Anticommuting sets for a compass model in a field on an infinite zigzag ladder

Each site has a spin ½ with Pauli matrices X, Y, Z, and a string is a product of these. H is the sum of h over all shifts of the site numbers by multiples of 2. Enclose the ground-state energy per cell, e₀, for
  (a) h = −2X₁X₂ − 3Y₁Y₃ − 2Z₂Z₃ − Y₂Y₄ − 2Z₁ − Z₂
  (b) h = Y₁Y₂ − 2Z₁Z₃ − 2X₂X₃ − 2Z₂Z₄ − X₁ − X₂ − 2Z₁ − 2Z₂
  (c) h = −2Z₁Z₂ − X₁X₃ − Y₂Y₃ − 2X₂X₄ − 2Y₁ − Y₂

Bounds are rounded outwards (lower ones down, upper ones up). Percentages come from the rounded numbers as printed.

(a) Giving each term its own lowest eigenvalue, e₀ ≥ −11. After averaging the state over shifts, a string and its shifts have the same mean. These terms anticommute:
  X₁X₂ with Y₁Y₃, Z₂Z₃, Y₂Y₄, Z₁, Z₂
  Y₁Y₃ with Z₂Z₃, Z₁, X₃X₄, Z₃
  Z₂Z₃ with Y₂Y₄, X₃X₄, Y₃Y₅
  Y₂Y₄ with Z₂, X₃X₄, Z₄Z₅, Z₄
A sum Σ aP of mutually anticommuting strings squares to Σ a², so it is at least −√(Σ a²). Splitting the terms into such groups,
  −2Z₁ − 2X₁X₂ − 3Y₁Y₃ ≥ −√(4 + 4 + 9) = −√17
  −2Z₂Z₃ − Y₂Y₄ ≥ −√(4 + 1) = −√5
  −Z₂ ≥ −1
and e₀ ≥ −1 − √5 − √17 ≥ −7.3592.

Putting a = ⟨P⟩ gives Σ⟨P⟩² ≤ 1 on any such set. These inequalities can be added with weights, even where the sets overlap. The weighted sets
  6 × {X₁X₂, Y₁Y₃, Z₁}
  5 × {X₁X₂, Y₁Y₃, Z₂Z₃}
  1 × {X₁X₂, Z₂Z₃, Y₂Y₄}
  3 × {X₁X₂, Y₂Y₄, Z₂}
add up to 15⟨X₁X₂⟩² + 11⟨Y₁Y₃⟩² + 6⟨Z₂Z₃⟩² + 4⟨Y₂Y₄⟩² + 6⟨Z₁⟩² + 3⟨Z₂⟩² ≤ 15. By Cauchy–Schwarz, with each squared coupling divided by its coefficient in that sum,
  ⟨h⟩² ≤ 15·(4/15 + 9/11 + 4/6 + 1/4 + 4/6 + 1/3) = 1981/44,
so e₀ ≥ −6.7099.

For an upper bound, take the state (unnormalized, with Z = 1 on ↑), repeated every two sites:
  7|↑↑⟩ + 3i|↓↑⟩ + |↓↓⟩ on sites 1 and 2, with ⟨Y₁⟩ = 42/59, ⟨Z₁⟩ = 39/59, ⟨Y₂⟩ = −6/59, ⟨Z₂⟩ = 57/59, ⟨X₁X₂⟩ = 14/59
A term's mean is the product of its parts' means in the blocks. This gives ⟨h⟩ = −2·(14/59) − 3·(42/59)·(42/59) − 2·(57/59)·(39/59) − (−6/59)·(−6/59) − 2·(39/59) − 57/59 ≤ −5.5705.

Hence −6.7099 ≤ e₀ ≤ −5.5705, a gap of 20% of the trial energy's depth below the spectrum's mean (at 0). A ring of 12 sites gives −5.970 (uncertified).

(b) Term by term, e₀ ≥ −13. These terms anticommute:
  Y₁Y₂ with Z₁Z₃, X₂X₃, Z₂Z₄, X₁, X₂, Z₁, Z₂
  Z₁Z₃ with X₂X₃, X₁, Y₃Y₄, X₃
  X₂X₃ with Z₂Z₄, Z₂, Y₃Y₄, Z₃Z₅, Z₃
  Z₂Z₄ with X₂, Y₃Y₄, X₄X₅, X₄
  X₁ with Z₁
  X₂ with Z₂
Grouping the terms,
  −X₁ − 2Z₁ ≥ −√(1 + 4) = −√5
  −X₂ − 2Z₂ ≥ −√(1 + 4) = −√5
  Y₁Y₂ − 2X₂X₃ − 2Z₁Z₃ ≥ −√(1 + 4 + 4) = −3
  −2Z₂Z₄ ≥ −2
and e₀ ≥ −5 − 2√5 ≥ −9.4722.

The weighted sets
  1 × {Y₁Y₂, X₁, Z₁}
  1 × {Y₁Y₂, X₂, Z₂}
  1 × {Y₁Y₂, Z₁Z₃, X₂X₃}
  1 × {Y₁Y₂, X₂X₃, Z₂Z₄}
add up to 4⟨Y₁Y₂⟩² + ⟨Z₁Z₃⟩² + 2⟨X₂X₃⟩² + ⟨Z₂Z₄⟩² + ⟨X₁⟩² + ⟨X₂⟩² + ⟨Z₁⟩² + ⟨Z₂⟩² ≤ 4. By Cauchy–Schwarz,
  ⟨h⟩² ≤ 4·(1/4 + 4 + 4/2 + 4 + 1 + 1 + 4 + 4) = 81,
so e₀ ≥ −9.

For an upper bound, take the state, repeated every two sites:
  7|↑↑⟩ + |↑↓⟩ + |↓↑⟩ + |↓↓⟩ on sites 2 and 3, with ⟨X₂⟩ = ⟨X₃⟩ = ⟨X₂X₃⟩ = 4/13, ⟨Y₂⟩ = ⟨Y₃⟩ = 0, ⟨Z₂⟩ = ⟨Z₃⟩ = 12/13
This gives ⟨h⟩ = −2·(12/13)·(12/13) − 2·(4/13) − 2·(12/13)·(12/13) − 4/13 − 4/13 − 2·(12/13) − 2·(12/13) = −1408/169 ≤ −8.3313.

Hence −9 ≤ e₀ ≤ −8.3313, a gap of 8.0% of the trial energy's depth below the spectrum's mean (at 0). A ring of 12 sites gives −8.442.

(c) Term by term, e₀ ≥ −9. These terms anticommute:
  Z₁Z₂ with X₁X₃, Y₂Y₃, X₂X₄, Y₁, Y₂
  X₁X₃ with Y₂Y₃, Y₁, Z₃Z₄, Y₃
  Y₂Y₃ with X₂X₄, Z₃Z₄, X₃X₅
  X₂X₄ with Y₂, Z₃Z₄, Y₄Y₅, Y₄
Grouping the terms,
  −2Y₁ − 2Z₁Z₂ − X₁X₃ ≥ −√(4 + 4 + 1) = −3
  −Y₂Y₃ − 2X₂X₄ ≥ −√(1 + 4) = −√5
  −Y₂ ≥ −1
and e₀ ≥ −4 − √5 ≥ −6.2361.

The weighted sets
  3 × {Z₁Z₂, X₁X₃, Y₁}
  2 × {Z₁Z₂, Y₂Y₃, X₂X₄}
  2 × {Z₁Z₂, X₂X₄, Y₂}
add up to 7⟨Z₁Z₂⟩² + 3⟨X₁X₃⟩² + 2⟨Y₂Y₃⟩² + 4⟨X₂X₄⟩² + 3⟨Y₁⟩² + 2⟨Y₂⟩² ≤ 7. By Cauchy–Schwarz,
  ⟨h⟩² ≤ 7·(4/7 + 1/3 + 1/2 + 4/4 + 4/3 + 1/2) = 89/3,
so e₀ ≥ −5.4468.

For an upper bound, take the state, repeated every two sites:
  6|↑↑⟩ + (−4 + 2i)|↑↓⟩ + 4i|↓↑⟩ + (−3 − 5i)|↓↓⟩ on sites 1 and 2, with ⟨X₁⟩ = 2/53, ⟨Y₁⟩ = 50/53, ⟨X₂⟩ = −44/53, ⟨Y₂⟩ = 24/53, ⟨Z₁Z₂⟩ = 17/53
This gives ⟨h⟩ = −2·(17/53) − (2/53)·(2/53) − (24/53)·(50/53) − 2·(−44/53)·(−44/53) − 2·(50/53) − 24/53 ≤ −4.7881.

Hence −5.4468 ≤ e₀ ≤ −4.7881, a gap of 14% of the trial energy's depth below the spectrum's mean (at 0). A ring of 12 sites gives −4.995.